The one-dimensional exponential model of [He–H–H–He]³⁺

Three electrons on a continuous line repel by w(r) = exp(−r/2), in atomic units. Fixed nuclei of charges 2, 1, 1 and 2 at x = −3, −1, 1 and 3 attract each with v(x) = −2 exp(−|x + 3|/2) − exp(−|x + 1|/2) − exp(−|x − 1|/2) − 2 exp(−|x − 3|/2). E is the lowest doublet. Nuclear repulsion is not included.

Bounds, including those on v and orbital energies, are rounded outwards (lower ones down, upper ones up). Gaps come from the printed numbers.

Cutting the line at ±9 with Neumann conditions can only lower E, and v ≥ −0.130 outside. With one, two or three electrons out there, their repulsion dropped and the rest bounded as below, the energy is at least −4.096 − 0.130 = −4.226, −2.188 − 2 × 0.130 = −2.448 or −3 × 0.130 = −0.390. So a lower bound for |x| < 9 holds on the whole line, up to −4.226.

At the nuclei, v(1) = −2 exp(−2) − exp(−1) − 1 − 2 exp(−1) = −2.374 and v(3) = −2 exp(−3) − exp(−2) − exp(−1) − 2 = −2.603. Inside the cuts, orbitals 1 to 5 have energies of at least −2.188, −2.054, −1.741, −1.361, −0.920. Dropping w gives E ≥ −2 × 2.188 − 2.054 = −6.430.

A preliminary trial state gives E ≤ −5.55. Bazley's inequality w ≥ P[P(w + c)⁻¹P]⁻¹P − c holds for any projection P and shift c > 0. If P keeps the orbital products with energy under the cutoff −5.55 + 3c, all others stay at or above −5.55, and a finite matrix gives the bound. Projected singly, the pairs in the orbitals (1,1,2), even or odd under exchange, would trade means for harmonic means:
pair | number | ⟨w⟩ | 1/⟨1/(w + 0.2)⟩ − 0.2
(1,1) even | 1 | 0.439 | 0.330
(1,2) odd | 1.5 | 0.377 − 0.188 ≈ 0.189 | 0.154
(1,2) even | 0.5 | 0.377 + 0.188 ≈ 0.565 | 0.480
First order is about −6.430 + 0.439 + 1.5 × 0.189 + 0.5 × 0.565 ≈ −5.425. The cutoff −4.95 keeps 21 doublets and gives −5.563. The best trial state's main configurations in the first eight orbitals have these uncertified weights.
orbitals | energy | in that matrix's lowest state | in the best trial state
(1,1,2) | −2 × 2.188 − 2.054 = −6.430 | 0.8403 | 0.8308
(1,2,3) | −2.188 − 2.054 − 1.741 = −5.983 | 0.1119 | 0.1106
(1,1,4) | −2 × 2.188 − 1.361 = −5.737 | 0.0281 | 0.0292
(2,3,3) | −2.054 − 2 × 1.741 = −5.536 | 0.0114 | 0.0140
(1,3,4) | −2.188 − 1.741 − 1.361 = −5.290 | 0.0042 | 0.0050
(1,2,5) | −2.188 − 2.054 − 0.920 = −5.162 | 0.0037 | 0.0050
(3,3,4) | −2 × 1.741 − 1.361 = −4.843 | left out | 0.0016
all others | – | 0.0004 | 0.0038

Rayleigh–Ritz with walls at ±9 gives upper bounds, and gaps are relative to w's effect, 0.875.
c | cutoff | Neumann states | lower | upper | gap | time
0.2 | −4.95 | 21 | −5.563 | −5.547 | 1.8% | 60 ms
0.5 | −4.05 | 67 | −5.5576 | −5.5545 | 0.35% | 80 ms
1 | −2.55 | 236 | −5.55617 | −5.55524 | 0.11% | 0.15 s
2 | 0.45 | 967 | −5.55568 | −5.55540 | 0.032% | 1.0 s
So −5.55568 ≤ E ≤ −5.55540. Removing electrons in turn (the least spin is lowest, by Lieb–Mattis) leaves [He–H–H–He]⁴⁺ in [−4.09559, −4.09558], costing 1.45981 to 1.46010, then [He–H–H–He]⁵⁺ in [−2.18743, −2.18742], costing 1.90815 to 1.90817.

Moving the four nuclei gives:
spacings | nuclear repulsion | that plus E
1, 1, 1 | 5w(1) + 4w(2) + 4w(3) = 5.3967 | [−2.27378, −2.27307]
1.5, 1.5, 1.5 | 5w(1.5) + 4w(3) + 4w(4.5) = 3.6760 | [−2.77683, −2.77609]
2, 2, 2 | 5w(2) + 4w(4) + 4w(6) = 2.579887 | [−2.97580, −2.97551]
2.5, 2.5, 2.5 | 5w(2.5) + 4w(5) + 4w(7.5) = 1.8549 | [−3.06898, −3.06835]
3.5, 3.5, 3.5 | 5w(3.5) + 4w(7) + 4w(10.5) = 1.0106 | [−3.14769, −3.14729]
The total falls at each step outwards.